A one-dimensional cluster ABCD with contact forces

The real line holds one particle A of mass 2, one particle B of mass 4, one particle C of mass 1 and a fixed centre D. H = Σpᵢ²/2mᵢ + Σgᵢⱼδ(xᵢ − xⱼ) over six pairs (ħ = 1), where g(AB) = −1, g(AC) = 1, g(AD) = −2, g(BC) = 0, g(BD) = −1 and g(CD) = −1. Is ABCD stable, and where is the bottom E of its spectrum?

Decimal bounds are rounded outwards (lower ones down, upper ones up). Percentages come from the printed bounds.

A pair of reduced mass μ has the cusp exp(−κ|x|), with κ = −μg: κ(AB) = 1 × 4/3 = 4/3, κ(AC) = −1 × 2/3 = −2/3, κ(AD) = 2 × 2 = 4, κ(BC) = 0 × 4/5 = 0, κ(BD) = 1 × 4 = 4 and κ(CD) = 1 × 1 = 1. So AB is bound at −½ × 4/3 × 1 = −2/3, AD is bound at −½ × 4 × 2 = −4, BD is bound at −½ × 4 × 1 = −2 and CD is bound at −½ × 1 × 1 = −1/2.

Share each particle's kinetic energy equally among its attractive pairs (two for A, two for B, one for C), which then have reduced masses μ(AB) = 8/3, μ(AD) = 4, μ(BD) = 8 and μ(CD) = 1. Dropping the AC repulsion leaves E ≥ −Σμg²/2 = −83/6 ≥ −13.8334.

Barta: E is at least the least Hψ/ψ of any positive ψ. The product ψ of the six cusps cancels every δ, and decays in each gap at the rate a = Σκ of the pairs spanning it. With vᵢ = −∂ᵢ ln ψ/mᵢ, the twelve orderings up to reflection have
ordering | a | v | Hψ/ψ = −Σ½mv² | probability
ABCD | 14/3, 22/3, 9 | −7/3, −2/3, −5/3, 0 | −139/18 | 0.0064
ABDC | 14/3, 22/3, 1/3 | −7/3, −2/3, 0, 1/3 | −115/18 | 0.1736
ACBD | 14/3, 19/3, 9 | −7/3, −5/3, −2/3, 0 | −139/18 | 0.0074
ACDB | 14/3, 19/3, 16/3 | −7/3, −5/3, 0, 4/3 | −187/18 | 0.0126
ADBC | 14/3, 17/3, 1/3 | −7/3, 0, 4/3, 1/3 | −163/18 | 0.2246
ADCB | 14/3, 17/3, 16/3 | −7/3, 0, 1/3, 4/3 | −163/18 | 0.0140
BACD | 16/3, 22/3, 9 | −4/3, −1, −5/3, 0 | −107/18 | 0.0056
BADC | 16/3, 22/3, 1/3 | −4/3, −1, 0, 1/3 | −83/18 | 0.1519
BCAD | 16/3, 17/3, 9 | −4/3, −1/3, −5/3, 0 | −115/18 | 0.0073
BDAC | 16/3, 19/3, 1/3 | −4/3, 0, 3, 1/3 | −227/18 | 0.1759
CABD | 1/3, 19/3, 9 | −1/3, −3, −2/3, 0 | −179/18 | 0.1042
CBAD | 1/3, 17/3, 9 | −1/3, −4/3, −5/3, 0 | −115/18 | 0.1165
The least value, in BDAC, proves E ≥ −227/18 ≥ −12.6112. The probabilities go as 1/Πa, and averaging with their unrounded values gives E ≤ −97961/11822 ≤ −8.2863.

The v need not be a gradient. Squaring ∂ᵢ + mᵢvᵢ proves E ≥ −max Σ½mv² whenever the separation speeds of two neighbours, before and after their exchange, add up to at least −2g: 2 for AB, −2 for AC, 4 for AD, 0 for BC, 2 for BD and 2 for CD. The centre D keeps v = 0. The optimum rounds to this, with v reversed and negated in mirror images.
ordering | v | Σ½mv²
ABCD | −2.44, −0.71, −1.78, 0 | 8.546
ABDC | −2.72, −0.77, 0, 0.22 | 8.6084
ACBD | −2.4, −1.82, −0.75, 0 | 8.5412
ACDB | −1.98, −1.75, 0, 1.25 | 8.57665
ADBC | −2.35, 0, 1.23, 0.17 | 8.56275
ADCB | −2.25, 0, 0.25, 1.31 | 8.52595
BACD | −1.62, −1.35, −1.76, 0 | 8.6201
BADC | −1.7, −1.65, 0, 0.24 | 8.5313
BCAD | −1.66, −0.16, −1.75, 0 | 8.5865
BDAC | −1.23, 0, 2.35, 0.12 | 8.5555
CABD | −0.14, −2.72, −0.77, 0 | 8.594
CBAD | −0.2, −1.7, −1.65, 0 | 8.5225
In BDAC, for instance, BD has 1.23 + 0.77 = 2 with DBAC, DA has 2.35 + 1.65 = 4 with BADC and AC has −2.23 + 0.23 = −2 with BDCA. Hence E ≥ −8.6201.

For an upper bound, let the rate in a gap depend freely on the two groups that it separates: a = 5 for A–BCD, 5.5 for B–ACD, 0.01 for C–ABD, 8.6 for D–ABC, 8.6 for AB–CD, 5.1 for AC–BD and 5.5 for AD–BC.
ordering | probability, rounded to sum to 1 | v | Σ½mv² | contacts Σga
ABCD | 0.0002 | −2.5, −0.9, 0, 0 | 7.870 | −5 − 8.6 = −13.6
ABDC | 0.1448 | −2.5, −0.9, 0, 0.01 | 7.870 | −5 − 8.6 − 0.01 = −13.61
ACBD | 0.0003 | −2.5, −0.1, −0.875, 0 | 7.786 | 5 − 8.6 = −3.6
ACDB | 0.0004 | −2.5, −0.1, 0, 1.375 | 10.04 | 5 − 5.1 − 5.5 = −5.6
ADBC | 0.2264 | −2.5, 0, 1.3725, 0.01 | 10.02 | −10 − 5.5 = −15.5
ADCB | 0.0004 | −2.5, 0, 0, 1.375 | 10.03 | −10 − 5.5 = −15.5
BACD | 0.0002 | −1.375, −1.55, 0, 0 | 6.184 | −5.5 + 8.6 − 8.6 = −5.5
BADC | 0.1316 | −1.375, −1.55, 0, 0.01 | 6.184 | −5.5 − 17.2 − 0.01 = −22.71
BCAD | 0.0002 | −1.375, 0, −1.55, 0 | 6.184 | 5.5 − 17.2 = −11.7
BDAC | 0.2220 | −1.375, 0, 2.545, 0.01 | 10.26 | −5.5 − 10.2 + 0.01 = −15.69
CABD | 0.1419 | −0.01, −2.545, −0.875, 0 | 8.008 | 0.01 − 5.1 − 8.6 = −13.69
CBAD | 0.1316 | −0.01, −1.3725, −1.55, 0 | 6.170 | −5.5 − 17.2 = −22.7
The unrounded entries give E ≤ −8.4363, and sums of 3, 8 and 24 such functions give −8.4521, −8.4718 and −8.4761 (0.87 s).

Against E ≤ −8.4761, relative gaps are 63% for shared kinetic energy, 49% for Barta and 1.0% for the unrounded v, whose bound is −8.5638 (20 ms). Dropping the AC repulsion lowers that to −9.045.

The same bound on the fragments gives thresholds of at least −8.5481 for C + ABD, at least −4.0232 for B + ACD, −4 for AD + BC, −5/2 for A + BCD, −2 for AC + BD, −7/6 for AB + CD and at least −0.6667 for D + ABC. The upper bound is not below the value for C + ABD, so stability is left open.